TM gap above band 3 of a rectangular photonic crystal of square rods, with plane group pm

Light in the plane of an infinite crystal obeys −∇²E = (2πν)² εE, for the field perpendicular to the plane, where ν is 1 over the vacuum wavelength. The cell is spanned by perpendicular vectors of lengths 1 and 0.8. With centres in fractional coordinates, ε = 16 in squares of side 0.12 (parallel to the axes) centred at (1/4, 0.2) and (3/4, 0.2); ε = 16 in a square of side 0.18 (parallel to the axes) centred at (1/2, 0.55); and ε = 1 elsewhere. Bound max ν₃(k) and min ν₄(k) over the Brillouin zone.

Bounds, including that on |k|, are rounded outwards (lower ones down, upper ones up). So are the percentages that bound gap/midgap, which come from the printed bounds on ν.

Wave vectors are listed in the reciprocal basis, so exp(2πi G·r) is periodic for integers G = (h, j), and |G|² = h² + 1.5625j². The squares fill f = 2×0.12²/0.8 ≈ 0.03600 and 0.18²/0.8 ≈ 0.04050 of the cell. So ε has mean 2.148 and Fourier coefficients 15 × Σ f F S, where F is the product of sin x/x at x = π × side × each Cartesian component of G, and S is the mean of exp(−2πi G·r) over the centres. These are the first few, with each entry calculated from unrounded values:

G | G² | F | S | coefficient
(1, 0) | 1 | 0.976, 0.948 | 0, −1 | −0.576
(0, 1) | 1.5625 | 0.963, 0.919 | 0.309 − 0.951i, −0.951 + 0.309i | −0.370 − 0.322i
(1, 1) | 2.5625 | 0.941, 0.871 | 0, 0.951 − 0.309i | 0.503 − 0.163i
(2, 0) | 4 | 0.908, 0.800 | −1, 1 | −0.004
(2, 1) | 5.5625 | 0.875, 0.735 | −0.309 + 0.951i, −0.951 + 0.309i | −0.571 + 0.587i
(0, 2) | 6.25 | 0.858, 0.699 | −0.809 − 0.588i, 0.809 − 0.588i | −0.032 − 0.522i
(1, 2) | 7.25 | 0.838, 0.662 | 0, −0.809 + 0.588i | −0.325 + 0.236i

Write [g] for a function's matrix in the kept plane waves. Ritz's method, with [ε], gives upper bounds. By Cauchy–Schwarz, multiplication by a positive g is at least the operator that is [1/g]⁻¹ on those waves and 0 on the rest. Apply that to g = c − ε, with a constant c > 16. The omitted waves then decouple and see ε = c. So replacing [ε] by c − [1/g]⁻¹ gives lower bounds, so long as each omitted wave has |k + G|² ≥ cν².

Symmetry and time reversal leave 1/4 of the zone, a quadrilateral with corners Γ = (0, 0), X = (1/2, 0), Y = (0, 1/2) and S = (1/2, 1/2). There |k| ≤ 0.8004, so c = (least omitted |G| − 0.8004)²/0.9², rounded down, serves up to ν = 0.9. Where a coarse search puts the edges:

waves | next G² | c | ν₃ at Y | ν₄ at S | time
15 | 6.25 | 3.56 | ≤ 0.652, no lower bound | ≤ 0.769, no lower bound | 4 ms
47 | 18.0625 | 14.6 | ≤ 0.597, no lower bound | ≤ 0.759, no lower bound | 7 ms
133 | 55.0625 | 54.1 | [0.572, 0.585] | [0.7434, 0.7507] | 0.1 s
353 | 140.5625 | 150 | [0.5808, 0.5838] | [0.7483, 0.7497] | 1.0 s

With 353 waves, the symmetry points and corners have:

k | vacuum ν² | ν₃ | ν₄
Γ | 0, 1 (×2), 25/16 (×2) | [0.562, 0.565] | [0.830, 0.833]
X | 1/4 (×2), 29/16 (×4) | [0.573, 0.576] | [0.838, 0.842]
Y | 0.39 (×2), 1.39 (×4) | [0.580, 0.584] | [0.788, 0.790]
S | 0.64 (×4) | [0.509, 0.512] | [0.748, 0.750]

The quadratic form is convex in k. So on a triangle, the top Ritz value in the centre's three lowest states is greatest at a corner, and bounds ν₃ from above. Five triangles give ν₃ ≤ 0.6159:

corners | its ν there
Γ, Y, (1/4, 1/4) | 0.5874, 0.6138, 0.5730
Γ, X, (1/4, 1/4) | 0.6074, 0.5977, 0.5709
(1/4, 1/4), Y, (1/4, 1/2) | 0.5721, 0.6053, 0.5641
(1/4, 1/4), (1/4, 1/2), S | 0.5741, 0.5664, 0.5266
(1/4, 1/4), X, S | 0.5672, 0.6159, 0.5548

For ν₄, take the lower-bound form, replace it by its tangent in k at the centre, and add a large penalty, of rank three, on its own three lowest states there. The least eigenvalue is then at most ν₄², and concave in k, so it's least at a corner. Five triangles give ν₄ ≥ 0.6925:

corners | its ν there
Γ, Y, (1/4, 1/4) | 0.7772, 0.7000, 0.7872
Γ, X, (1/4, 1/4) | 0.7943, 0.8084, 0.7811
(1/4, 1/4), Y, S | 0.7693, 0.7426, 0.6925
(1/4, 1/4), X, (1/2, 1/4) | 0.7821, 0.8222, 0.7914
(1/4, 1/4), (1/2, 1/4), S | 0.7831, 0.7879, 0.7003

Now bisect the worst cell repeatedly, each half keeping its parent's bound if that is better.

triangles | max ν₃ ≤ | min ν₄ ≥ | gap/midgap ≥ | time
2 + 2 | 0.6341 | 0.5941 | not proved | 0.7 s
5 + 5 | 0.6159 | 0.6925 | 11.7% | 2.2 s
20 + 20 | 0.5857 | 0.7473 | 24.2% | 9.5 s
80 + 80 | 0.5838 | 0.7483 | 24.6% | 40 s

So 0.5838 < ν < 0.7483 has no TM mode. Conversely ν₃ ≥ 0.5808 at Y and ν₄ ≤ 0.7497 at S, which encloses both edges and limits the ratio to 25.4%. Before rounding, the cutoff's uncertainty in those two levels makes up nearly all of the enclosures' combined width. Those two Ritz states hold 86% and 25% of their electric energy where ε = 16.

TE modes fill this gap: band 2 runs from below 0.482 at X to above 0.847 at Γ.

With 147 waves and other sizes:

side | max ν₃ | min ν₄
0.09, 0.15 | [0.668, 0.698] | [0.776, 0.782]
0.11, 0.17 | [0.596, 0.617] | [0.754, 0.764]
0.13, 0.19 | [0.539, 0.557] | [0.721, 0.735]
0.15, 0.21 | [0.502, 0.515] | [0.681, 0.697]

Raising ε anywhere lowers every frequency, so 0.617 < ν < 0.721 stays free of TM modes even if each side errs independently by up to 0.01.